Casimir bounds for Cu₁₆ as a polyhedron of 2 triangles, 3 quadrilaterals, 4 pentagons and 2 hexagons

All 16 sites are Cu²⁺ (s = 1/2). H = Σ J Sᵢ·Sⱼ over 25 bonds (model values, cm⁻¹):
J = 20 on 1–2, 1–15, 2–3, 2–16, 3–5, 4–5, 4–10, 7–13, 7–14, 9–10, 9–12, 10–11, 11–12, 12–13, 14–15, 15–16
J = −20 on 1–6, 3–4, 5–6, 5–8, 6–7, 7–8, 8–9, 11–16, 13–14
Bound E₀, the lowest of its 65,536 energies, by splitting H into solvable pieces.

Bounds are rounded outwards (lower ones down, upper ones up). Gaps, the slack and its shares come from the printed numbers.

If H is a sum of pieces, E₀ is at least the sum of their lowest eigenvalues. S(A) sums the spins on the sites A, so S(A)² = Σ s(s+1) + 2Σ Sᵢ·Sⱼ. Two such spins of sizes a and b, coupled to c (written a ⊗ b → c), have S(A)·S(B) = [c(c+1) − a(a+1) − b(b+1)]/2. Images are under the 4 symmetries generated by (1 9)(2 10)(3 4)(6 8)(11 16)(12 15)(13 14) and (1 9)(2 12)(3 13)(4 14)(5 7)(6 8)(10 15)(11 16).

Minimizing each bond, E₀ ≥ −16×20×(1/2)×(1/2 + 1) − 9×20×(1/2)×(1/2) = −285. That would need S₂·S(1,3,16) = −3×0.75 = −2.25, below its minimum −1.25.

A star is a site with some of its neighbours. A linear program shares the couplings among stars:
  20 S₂·S(1,3,16) ≥ −20×(1/2)×(3/2 + 1) = −25; likewise S₁₀·S(4,9,11), S₁₂·S(9,11,13) and S₁₅·S(1,14,16)
  20 S₅·S(3,4) ≥ −20×(1/2)×(1 + 1) = −20; likewise S₇·S(13,14)
  −20 S₁·S₆ ≥ −20×(1/2)×(1/2) = −5; likewise S₈·S₉
  −20 S₃·S₄ ≥ −20×(1/2)×(1/2) = −5; likewise S₁₃·S₁₄
  −20 S₅·S₆ ≥ −20×(1/2)×(1/2) = −5; likewise S₅·S₈, S₆·S₇ and S₇·S₈
  −20 S₁₁·S₁₆ ≥ −20×(1/2)×(1/2) = −5
So E₀ ≥ −4×25 − 2×20 − 2×5 − 2×5 − 4×5 − 5 = −185. Triangles such as S(3,4,5)² gain nothing. Bicliques such as S(1,16)·S(2,15) gain nothing.

Any state's mean energy bounds E₀ from above. A collinear state with 2, 5, 6, 7, 8, 10, 12, 15 down frustrates 1–6, 8–9 and gives −23×5 + 2×5 = −105. In a coupled state Sᵢ acts as gᵢS(A) (projection theorem), with g = 1 at first. Joining A to B adds the energy K times the product S(A)·S(B), where K = Σ J gᵢgⱼ over the bonds between them:
  Align S(1,16) to 1: g = 1/2.
  Align S(2,15) to 1: g = 1/2.
  Align S(3,4) to 1: g = 1/2, inner bonds −20×0.25 = −5.
  Align S(6,8) to 1: g = 1/2.
  Align S(9,11) to 1: g = 1/2.
  Align S(10,12) to 1: g = 1/2.
  Align S(13,14) to 1: g = 1/2, inner bonds −20×0.25 = −5.
  S₇ with S(13,14), 1/2 ⊗ 1 → 1/2: product (0.75 − 0.75 − 2)/2 = −1, K = 2×20×(1/2) = 20, energy −20; g scales by (0.75 − 1)/0.75 = −1/3 and 4/3.
  S(6,8) with S(7,13,14), 1 ⊗ 1/2 → 1/2: product (0.75 − 2 − 0.75)/2 = −1, K = −2×20×(−1/3)×(1/2) = 20/3, energy −20/3; g scales by (2 − 1)/0.75 = 4/3 and −1/3.
  S(3,4) with S₅, 1 ⊗ 1/2 → 1/2: product (0.75 − 2 − 0.75)/2 = −1, K = 2×20×(1/2) = 20, energy −20; g scales by (2 − 1)/0.75 = 4/3 and −1/3.
  S(3,4,5) with S(6,7,8,13,14), 1/2 ⊗ 1/2 → 0: product (0 − 0.75 − 0.75)/2 = −0.75, K = −2×20×(−1/3)×(2/3) = 80/9, energy −20/3.
  S(1,16) with S(2,15), 1 ⊗ 1 → 0: product (0 − 2 − 2)/2 = −2, K = 4×20×(1/2)×(1/2) = 20, energy −40.
  S(9,11) with S(10,12), 1 ⊗ 1 → 0: product (0 − 2 − 2)/2 = −2, K = 4×20×(1/2)×(1/2) = 20, energy −40.
So E₀ ≤ −2×5 − 2×20 − 2×20/3 − 2×40 = −430/3, with S = 0.

method | certified E₀ | relative gap to −156.41
25 bonds | ≥ −285.00 | 82%
+ 78 stars | ≥ −185.00 | 18%
+ 2 triangles | ≥ −185.00 | 18%
+ 3 bicliques | ≥ −185.00 | 18%
+ mixtures of S(A)², S(B)², S(A)·S(B) on pairs, ≤ 6 connected sites, stars or bicliques (0.6 s) | ≥ −177.20 | 13%
SDP, ⟨O†O⟩ ≥ 0 for O linear in the spins (39 moments, <0.1 s) | ≥ −328.15 | 110%
SDP, O quadratic (1480 moments, 3 s) | ≥ −159.54 | 2.0%
collinear | ≤ −105.00 | 33%
coupled | ≤ −143.33 | 8.4%
matrix-product state (70 multiplets kept, S = 0, 0.8 s) | ≤ −156.41 | 0

Uncertified ⟨Sᵢ·Sⱼ⟩, averaged over images, in the matrix-product state (coupled state in brackets): −0.454 (−0.500) on 1–2, 0.009 (0.000) on 1–6, −0.257 (0.000) on 2–3, −0.427 (−0.500) on 2–16, 0.231 (0.250) on 3–4, −0.454 (−0.500) on 3–5, 0.206 (0.167) on 5–6, 0.146 (0.000) on 11–16. The last split's slack, −156.41 + 185 = 28.59, divides among its pieces by how far their means in that state (from unrounded correlations) exceed their minima:
piece | mean | minimum | share with images
−20 S₁·S₆ | −0.2 | −5 | 34%
20 S₂·S(1,3,16) | −22.76 | −25 | 31%
20 S₅·S(3,4) | −18.17 | −20 | 13%
−20 S₅·S₆ | −4.12 | −5 | 12%
−20 S₁₁·S₁₆ | −2.9 | −5 | 7%
−20 S₃·S₄ | −4.62 | −5 | 3%